Classical spins with off-diagonal and Dzyaloshinskii–Moriya terms on the checkerboard lattice, with J₁, Γ₁, D₁, J₂ and J₂′

The infinite checkerboard lattice consists of the integer points (x, y) with x + y odd, with metric R² = x² + y². Only symmetries that also keep the grid of points with x and y both even count. Each site has a classical unit vector S in three dimensions, and each pair of class 1 has the energy J₁ S·S′ − Γ₁ n_αn_β(S_αS′_β + S_βS′_α) + D₁ n·(S×S′), each pair of class 2 has the energy J₂ S·S′ and each pair of class 2′ has the energy J₂′ S·S′. For the separation (x, y) from S to S′, n is the shortest integer vector along (x, y, 0), and α, β are the axes on which n is not zero.

class | R² | example | pairs per site
1 | 2 | (1,0) to (0,1) | 2
2 | 4 | (−1,0) to (1,0) | 1
2′ | 4 | (0,1) to (2,1) | 1

Bound the ground-state energy per site, E₀, for (J₁, Γ₁, D₁, J₂, J₂′) = (2, −3, 5, 1, 1), (−5, −2, −1, 3, −1), (1, 4, −2, 1, −1) and (−2, 6, −2, 3, 1).

Decimal bounds, including those on singular values, are rounded outwards (lower ones down, upper ones up). Gaps come from the printed bounds.

The Luttinger–Tisza method relaxes |S| = 1 on every site to ⟨|S|²⟩ = 1 on average. The energy is then a quadratic form in Fourier modes, so E₀ ≥ min λ(k), where λ is the lowest eigenvalue of Λ = ½ Σ M e^(ik·r), summed over the separations r from one sublattice to another, with M the matrix of a bond S·MS′. Here k·r = ux + vy, and the sublattices are those of (0,1) and (1,0). The nonzero upper entries are
Λ(1x,1x) = Λ(1y,1y) = Λ(1z,1z) = J₂ cos 2v + J₂′ cos 2u
Λ(1x,2x) = Λ(1y,2y) = Λ(1z,2z) = 2J₁ cos u cos v
Λ(1x,2y) = Λ(1y,2x) = 2Γ₁ sin u sin v
Λ(1x,2z) = −2D₁ i cos u sin v
Λ(1y,2z) = 2D₁ i sin u cos v
Λ(1z,2x) = 2D₁ i cos u sin v
Λ(1z,2y) = −2D₁ i sin u cos v
Λ(2x,2x) = Λ(2y,2y) = Λ(2z,2z) = J₂ cos 2u + J₂′ cos 2v

Symmetric points of the zone, with some exact eigenvalues, are:
k₁ = (0°, 0°): J₂ + J₂′ − 2J₁ (×3), 2J₁ + J₂ + J₂′ (×3)
k₂ = (90°, 0°): J₂ − J₂′, J₂′ − J₂, and four more
k₃ = (90°, 90°): −2Γ₁ − J₂ − J₂′ (×2), −J₂ − J₂′ (×2), 2Γ₁ − J₂ − J₂′ (×2)

For (2, −3, 5, 1, 1), the largest singular value of M is at most 8.589 in class 1, 1 in class 2 and 1 in class 2′, so term by term E₀ ≥ −2·8.589 − 1 − 1 ≥ −19.18.
In floating point, λ = −2, −10, −8 at the symmetric points. The least found is −10.9749, at k = (52.8°, 52.8°). A grid of N steps along each reciprocal period misses at most B(2π/N)²/8, where B sums bounds on Λ's second derivatives in those phases. With B = 14, the grids N = 8, 64, 8192 (refined only where needed, in interval arithmetic) have the least λ = −10.7774, −10.9734, −10.9749, and so prove E₀ ≥ −11.86, −10.991, −10.9750, in 0.2 s. The eigenvector there is elliptical, with axis ratio 0.76 on the first sublattice.
Coplanar spins, optimized in the 14-site cell with periods (2,2), (−6,8) (directions not listed), have energies per site, coupling by coupling, of (−1.5626, −2.0919, −6.7623, −0.2187, −0.2187) and E ≤ −10.8542. So −10.9750 ≤ E₀ ≤ −10.8542. Relative to the size of the upper bound, the gaps were 77% (terms) and 1.1% (Luttinger–Tisza).

For (−5, −2, −1, 3, −1), the largest singular value of M is at most 7.165 in class 1, 3 in class 2 and 1 in class 2′, so term by term E₀ ≥ −2·7.165 − 3 − 1 ≥ −18.33.
Here λ = −8, −4.4721, −6 at the symmetric points. The least found is −8.3273, at k = (18.7°, 0°). With B = 14, the grids N = 8, 64, 8192 have the least λ = −8.3142, −8.3264, −8.32727, and so prove E₀ ≥ −9.4, −8.344, −8.3273, in 0.1 s.
Coplanar spins at azimuth k·r + φ on the site at r (one φ for each sublattice), with k = (17.9°, 0°), φ = (0°, 0°), all at polar angle 90° (as whenever none is given), turning right-handedly about (1,0,0) and averaged over a common phase, have energies (−9.5159, 0, −0.6147, 2.7166, −0.9055) and E ≤ −8.3195. So −8.3273 ≤ E₀ ≤ −8.3195. The gaps were 120% (terms) and 0.094% (Luttinger–Tisza).

For (1, 4, −2, 1, −1), the largest singular value of M is at most 6.124 in class 1, 1 in class 2 and 1 in class 2′, so term by term E₀ ≥ −2·6.124 − 1 − 1 ≥ −14.25.
Here λ = −2, −4.4721, −8 at the symmetric points. The least found is −8, at k₃. With B = 9, the grids N = 8, 64, 8192 each have the least λ = −8, and so prove E₀ ≥ −8.70, −8.011, −8.0001.
Coplanar spins with periods (2,2), (2,−2), pointing along [1,0,0] at (1,0); [0,−1,0] at (0,1); [−1,0,0] at (3,0); [0,1,0] at (2,1), have energies (0, −8, 0, −1, 1) and E = −8. So −8.0001 ≤ E₀ ≤ −8. The gaps were 78% (terms) and 0.0013% (Luttinger–Tisza, all from the grid and rounding).

For (−2, 6, −2, 3, 1), the largest singular value of M is 8 in class 1, 3 in class 2 and 1 in class 2′, so term by term E₀ ≥ −2·8 − 3 − 1 = −20.
Here λ = 0, −4.4721, −16 at the symmetric points. The least found is −16, at k₃. With B = 16, the grids N = 8, 64, 8192 each have the least λ = −16, and so prove E₀ ≥ −17.3, −16.020, −16.0001.
Coplanar spins with periods (2,2), (2,−2), pointing along [−1,0,0] at (1,0); [0,1,0] at (0,1); [1,0,0] at (3,0); [0,−1,0] at (2,1), have energies (0, −12, 0, −3, −1) and E = −16. So −16.0001 ≤ E₀ ≤ −16. The gaps were 25% (terms) and 0.00063% (Luttinger–Tisza, all from the grid and rounding).